Moment hierarchy for a Kitaev–Γ-type model on the hyperoctagon lattice, K = (1, 1), Γ = 0.5

Spins 1/2 with Pauli matrices σ = (X, Y, Z) sit on the infinite hyperoctagon lattice (the cubic three-coordinated net (10,3)-a). Its 3D cell has twelve sites (A1 to A3, B1 to B9), and B6(0,0,−1) is B6 shifted by (0,0,−1) cells. Each cell's 18 bonds form two symmetry classes:
class 1, K₁ = 1: x-bonds A1–B2, A2–B6(0,0,−1), A3–B4(0,1,1); y-bonds A1–B1, A2–B7, A3–B8; z-bonds A1–B5, A2–B3, A3–B9 (making three-arm stars)
class 2, K₂ = 1: x-bonds B1–B3, B5–B8(−1,0,0), B7–B9; y-bonds B2–B9(−1,−1,0), B3–B4, B5–B6; z-bonds B1–B4(−1,0,0), B2–B7(0,−1,0), B6–B8 (making chains)
H = Σ K σᵞᵢσᵞⱼ + Γ Σ (σᵅᵢσᵝⱼ + σᵝᵢσᵅⱼ) counts each bond once, with Γ = 0.5. Here γ is the bond's own axis, and α and β are the other two. Bound the ground-state energy per site, e.

Bounds and proved ranges are rounded outwards (lower ends down, upper ends up). Gaps and percentages come from the printed numbers.

Let k₁, k₂ be the means of ⟨σᵞσᵞ⟩ over each class and g₁, g₂ those of ⟨σᵅσᵝ + σᵝσᵅ⟩ over each class. Then e = 0.75 k₁ + 0.75 k₂ + 0.375 g₁ + 0.375 g₂. A symmetry that permutes the bonds' axes permutes X, Y and Z with them, by a rotation that includes time reversal if the permutation is odd. One bond is diagonal in Bell states, with levels −1, −1, 0, 2. Term by term, e ≥ −(3/2) × 1 = −1.5000.

Any state bounds e from above. These repeat a unit along the given cell vectors, perhaps with commuting or disjoint gates on top, so that interval arithmetic can evaluate them on the infinite lattice.
optimized unit | repeated by | e ≤
24 unentangled spins | (2,0,0) (0,1,0) (0,0,1) | −1 + 10⁻⁶
24 spins with 36 commuting gates exp(−iθSᶻSᶻ), one a bond, in local axes | (2,0,0) (0,1,0) (0,0,1) | −1.0305
one 13-site and one 11-site cluster | (2,0,0) (0,1,0) (0,0,1) | −1.0216
one 13-site and one 11-site cluster joined by four 4-site, two 3-site and one 2-site gate | (2,0,0) (0,1,0) (0,0,1) | −1.0321

The matrix ⟨P†Q⟩ over any list of operators is positive semidefinite in every state. A ground state averaged over symmetries keeps its energy, so entries can be equated under translations and 18 point operations, and many vanish or coincide by spin symmetries and time reversal. Optimizing over the remaining entries, or moments, is a semidefinite program, whose dual certificate is verified in interval arithmetic. Lists are centred on A1 and B1, with 1 included, and reach is the sum of an operator's sites' distances from the centre, in bonds. For example, with A1, B2, B1, B5 as sites 0 to 3, the matrix's real part includes
P \ Q | X₀ | X₁ | Y₃ | iZ₀Y₂ | iZ₀Z₁
X₀ | 1 | k₁ | (1/2)g₁ | k₁ | (1/2)g₁
X₁ | k₁ | 1 | ⟨X₁Y₃⟩ | 0 | (1/2)g₁
Y₃ | (1/2)g₁ | ⟨X₁Y₃⟩ | 1 | 0 | 0
iZ₀Y₂ | k₁ | 0 | 0 | 1 | ⟨X₁Y₃⟩
iZ₀Z₁ | (1/2)g₁ | (1/2)g₁ | 0 | ⟨X₁Y₃⟩ | 1

rung | operators added (how many at each centre) | moments | e ≥ | relative gap to −1.0321 | uncertified k₁, k₂, g₁, g₂ | seconds
1 | X, Y, Z to reach 1 (12+12); H's own bond strings to reach 1 (9+9) | 32 | −1.1387 | 10% | −0.56, −0.56, −0.39, −0.39 | <0.1
2 | X, Y, Z to reach 2 (30+30) | 149 | −1.1387 | 10% | −0.56, −0.56, −0.39, −0.39 | <0.1
3 | other Pauli strings on bonds to reach 1 (18+18) | 149 | −1.0904 | 5.6% | −0.50, −0.50, −0.45, −0.45 | <0.1
4 | products of spins two steps apart to reach 2 (81+81) | 863 | −1.0745 | 4.1% | −0.49, −0.49, −0.46, −0.46 | 0.4
5 | three-spin products to reach 2 (81+81) | 863 | −1.0709 | 3.8% | −0.48, −0.48, −0.46, −0.46 | 0.7
6 | X, Y, Z to reach 3 (66+66); H's own bond strings to reach 3 (27+27); other Pauli strings on bonds to reach 3 (54+54); three-spin products to reach 3 (243+243) | 6659 | −1.0511 | 1.8% | −0.45, −0.46, −0.49, −0.49 | 49
Three-spin products live on connected triples.

Starting from rung 5's −1.0709, each group of operators is either dropped or extended by one shell, and the extensions' gains were used to choose rung 6:
operators | e ≥ if dropped | next reach (how many) | moments | e ≥ if extended
X, Y, Z | −1.0709 | 3 (66+66) | 3077 | −1.0615
H's own bond strings | −1.0709 | 3 (27+27) | 1481 | −1.0663
other Pauli strings on bonds | −1.0709 | 3 (54+54) | 2243 | −1.0635
products of spins two steps apart | −1.0846 | not run | – | –
three-spin products | −1.0745 | 3 (243+243) | 3149 | −1.0571
Dropping products of spins two steps apart costs most, 0.0137 or 35% of that rung's gap. Of the extensions that were run, that of three-spin products gains most, 0.0138 or 36% of that rung's gap. Adding other Pauli strings on bonds gained 0.0483 at first, but none of that is lost by dropping them now.

Rung 6 raises the −1.5000 found by hand to −1.0511, with a separate certificate that isn't printed. So −1.0511 ≤ e ≤ −1.0321, which is 0.0321 to 0.0511 below the unentangled state's −1. Diagonalizing 12 sites with periods (1,0,0) (0,1,0) (0,0,1) gives an uncertified −0.9298, which the upper bound rules out for the infinite lattice. Minimizing and maximizing a mean under rung 5 and e ≤ −1.0321 bounds it too.
symmetry-averaged mean | rung 6, uncertified | best trial state | proved range
k₁ | −0.453 | −0.407 | −0.569 to −0.256
k₂ | −0.457 | −0.410 | −0.600 to −0.293
g₁ | −0.495 | −0.561 | not run
g₂ | −0.490 | −0.558 | −0.695 to −0.241

At other values of Γ, rung 5 and a state with commuting gates, its repeating unit and angles chosen afresh for each row, give these bounds, beside the rung's uncertified means:
Γ | e ≥ | e ≤ | relative gap | k₁ | k₂ | g₁ | g₂
−0.1 | −0.8766 | −0.7462 | 17% | −0.57 | −0.57 | 0.14 | 0.14
0.1 | −0.8766 | −0.7569 | 16% | −0.57 | −0.57 | −0.14 | −0.14
0.3 | −0.9495 | −0.8716 | 8.9% | −0.53 | −0.53 | −0.34 | −0.34
0.7 | −1.2245 | −1.2093 | 1.3% | −0.43 | −0.43 | −0.56 | −0.56
0.9 | −1.4027 | −1.4008 | 0.14% | −0.37 | −0.37 | −0.63 | −0.63
1.3 | −1.8231 | −1.8062 | 0.94% | −0.22 | −0.22 | −0.77 | −0.77